A trapped particle with a non-parabolic dispersion

(a) A particle in three dimensions has the energy K + r², with ħ = 1 and K = p³/2 − p, where p is the size of its momentum. Enclose its lowest level, written E₀.
(b) As in (a), with K = p³/2 − 2p.
(c) As in (a), with K = p³/2 − 4p.

Bounds are rounded outwards (lower ones down, upper ones up). Gaps and percentages come from the rounded numbers as printed.

(a) In momentum space the trap acts as the kinetic energy and K as the potential. Renaming p as r gives H = −∇² + V. Here V = r³/2 − r. The ground state has no node, so work among radial states. Here ∇²ψ = ψ″ + 2ψ′/r, with weight r².

For real W(r), integrating ‖ψ′ + Wψ‖² by parts gives H = A†A + U, with A = d/dr + W and U = V + div W − W², where div W = W′ + 2W/r (it is enough to treat ψ that vanish near r = 0). As A†A ≥ 0, E₀ ≥ inf U, and a number lies under U if the difference can be written with no negative term.

With W = ar, U = r³/2 − a²r² − r + 3a, and inf U is largest near a = 0.809. For W = 3r/4,
  div W = 9/4 and W² = 9r²/16
  U = r³/2 − 9r²/16 − r + 9/4
  U − 13/12 = r³/2 − 9r²/16 − r + 7/6 = (r − 4/3)²(r/2 + 19/48) + (3/8)(r − 10/9)² ≥ 0
so E₀ ≥ 13/12 > 1.083.

With W = kr + b + a/r, U = r³/2 − k²r² − (2bk + 1)r − 2ak − b² + 3k + (2b − 2ab)/r + (a − a²)/r², and inf U is largest near a = 0.206, b = −0.583 and k = 1.15. For W = 9r/8 − 1/2 + 5/(32r),
  div W = 27/8 − 1/r + 5/(32r²) and W² = 81r²/64 − 9r/8 + 77/128 − 5/(32r) + 25/(1024r²)
  U = r³/2 − 81r²/64 + r/8 + 355/128 − 27/(32r) + 135/(1024r²)
  r²(U − 83/64) = r⁵/2 − 81r⁴/64 + r³/8 + 189r²/128 − 27r/32 + 135/1024 = (r − 3/2)²[(r − 1/3)²(r/2 + 367/696) + (75/1856)(r − 1/90)²] ≥ 0
so E₀ ≥ 83/64 > 1.296.

Upper bound. The mean energy of any trial state is at least E₀. The state ψ = e^(−a²r²/2) has ⟨rⁿ⁺²⟩/⟨rⁿ⟩ = (n + 3)/(2a²) and ⟨r⟩ = 2/(√π·a), and kinetic energy 3a²/2. So ⟨H⟩ = 3a²/2 + 2/(√π·a³) − 2/(√π·a), which has a minimum near a = 0.953, and a = 11/12 gives E₀ ≤ 121/96 + 3456/(1331√π) − 24/(11√π) < 1.495.

So 1.296 ≤ E₀ ≤ 1.495, a gap of 10% of the zero-point energy (2.00). Numerically (uncertified) E₀ ≈ 1.4565. On the same scale the lower bounds 1.083 and 1.296 miss it by 19% and 8.0%, and the upper by 1.9%.

(b) Here V = r³/2 − 2r.

With W = ar, U = r³/2 − a²r² − 2r + 3a, and inf U is largest near a = 0.672. For W = 2r/3,
  div W = 2 and W² = 4r²/9
  U = r³/2 − 4r²/9 − 2r + 2
  U + 3/8 = r³/2 − 4r²/9 − 2r + 19/8 = (r − 3/2)²(r/2 + 19/18) + r/24 ≥ 0
so E₀ ≥ −3/8 = −0.375.

With W = kr + b + a/r, U = r³/2 − k²r² − (2bk + 2)r − 2ak − b² + 3k + (2b − 2ab)/r + (a − a²)/r², and inf U is largest near a = 0.369, b = −0.988 and k = 1.19. For W = 6r/5 − 1 + 2/(5r),
  div W = 18/5 − 2/r + 2/(5r²) and W² = 36r²/25 − 12r/5 + 49/25 − 4/(5r) + 4/(25r²)
  U = r³/2 − 36r²/25 + 2r/5 + 41/25 − 6/(5r) + 6/(25r²)
  r²(U + 1/25) = r⁵/2 − 36r⁴/25 + 2r³/5 + 42r²/25 − 6r/5 + 6/25 = (r − 2/5)²[(r − 8/5)²(r/2 + 14/25) + 2/625] + 98r/3125 + 158/15625 ≥ 0
so E₀ ≥ −1/25 = −0.04.

Upper bound. The state ψ = e^(−a²r²/2) has ⟨rⁿ⁺²⟩/⟨rⁿ⟩ = (n + 3)/(2a²) and ⟨r⟩ = 2/(√π·a), and kinetic energy 3a²/2. So ⟨H⟩ = 3a²/2 + 2/(√π·a³) − 4/(√π·a), which has a minimum near a = 0.884, and a = 7/8 gives E₀ ≤ 147/128 + 1024/(343√π) − 32/(7√π) < 0.254.

So −0.040 ≤ E₀ ≤ 0.254, a gap of 17% of the zero-point energy (1.73). Numerically (uncertified) E₀ ≈ 0.1927. On the same scale the lower bounds −0.375 and −0.040 miss it by 33% and 13%, and the upper by 3.5%.

(c) Here V = r³/2 − 4r.

With W = ar, U = r³/2 − a²r² − 4r + 3a, and inf U is largest near a = 0.470. For W = r/2,
  div W = 3/2 and W² = r²/4
  U = r³/2 − r²/4 − 4r + 3/2
  U + 18/5 = r³/2 − r²/4 − 4r + 51/10 = (r − 7/4)²(r/2 + 3/32) + (45/32)(r − 37/20)² ≥ 0
so E₀ ≥ −18/5 = −3.6.

With W = kr + b + a/r, U = r³/2 − k²r² − (2bk + 4)r − 2ak − b² + 3k + (2b − 2ab)/r + (a − a²)/r², and inf U is largest near a = 0.831, b = −2.08 and k = 1.38. For W = 7r/5 − 21/10 + 17/(20r),
  div W = 21/5 − 21/(5r) + 17/(20r²) and W² = 49r²/25 − 147r/25 + 679/100 − 357/(100r) + 289/(400r²)
  U = r³/2 − 49r²/25 + 47r/25 − 259/100 − 63/(100r) + 51/(400r²)
  r²(U + 89/30) = r⁵/2 − 49r⁴/25 + 47r³/25 + 113r²/300 − 63r/100 + 51/400 = (r − 1/3)²[(1/2)r(r − 19/10)² + (41/150)(r − 639/328)² + 1527/183680] + (19/3780)(r − 3/2)² ≥ 0
so E₀ ≥ −89/30 > −2.97.

Upper bound. The state ψ = e^(−a²r²/2) has ⟨rⁿ⁺²⟩/⟨rⁿ⟩ = (n + 3)/(2a²) and ⟨r⟩ = 2/(√π·a), and kinetic energy 3a²/2. So ⟨H⟩ = 3a²/2 + 2/(√π·a³) − 8/(√π·a), which has a minimum near a = 0.761, and a = 3/4 gives E₀ ≤ 27/32 + 128/(27√π) − 32/(3√π) < −2.49.

So −2.97 ≤ E₀ ≤ −2.49, a gap of 29% of the zero-point energy (1.63). Numerically (uncertified) E₀ ≈ −2.729. On the same scale the lower bounds −3.60 and −2.97 miss it by 53% and 15%, and the upper by 15%.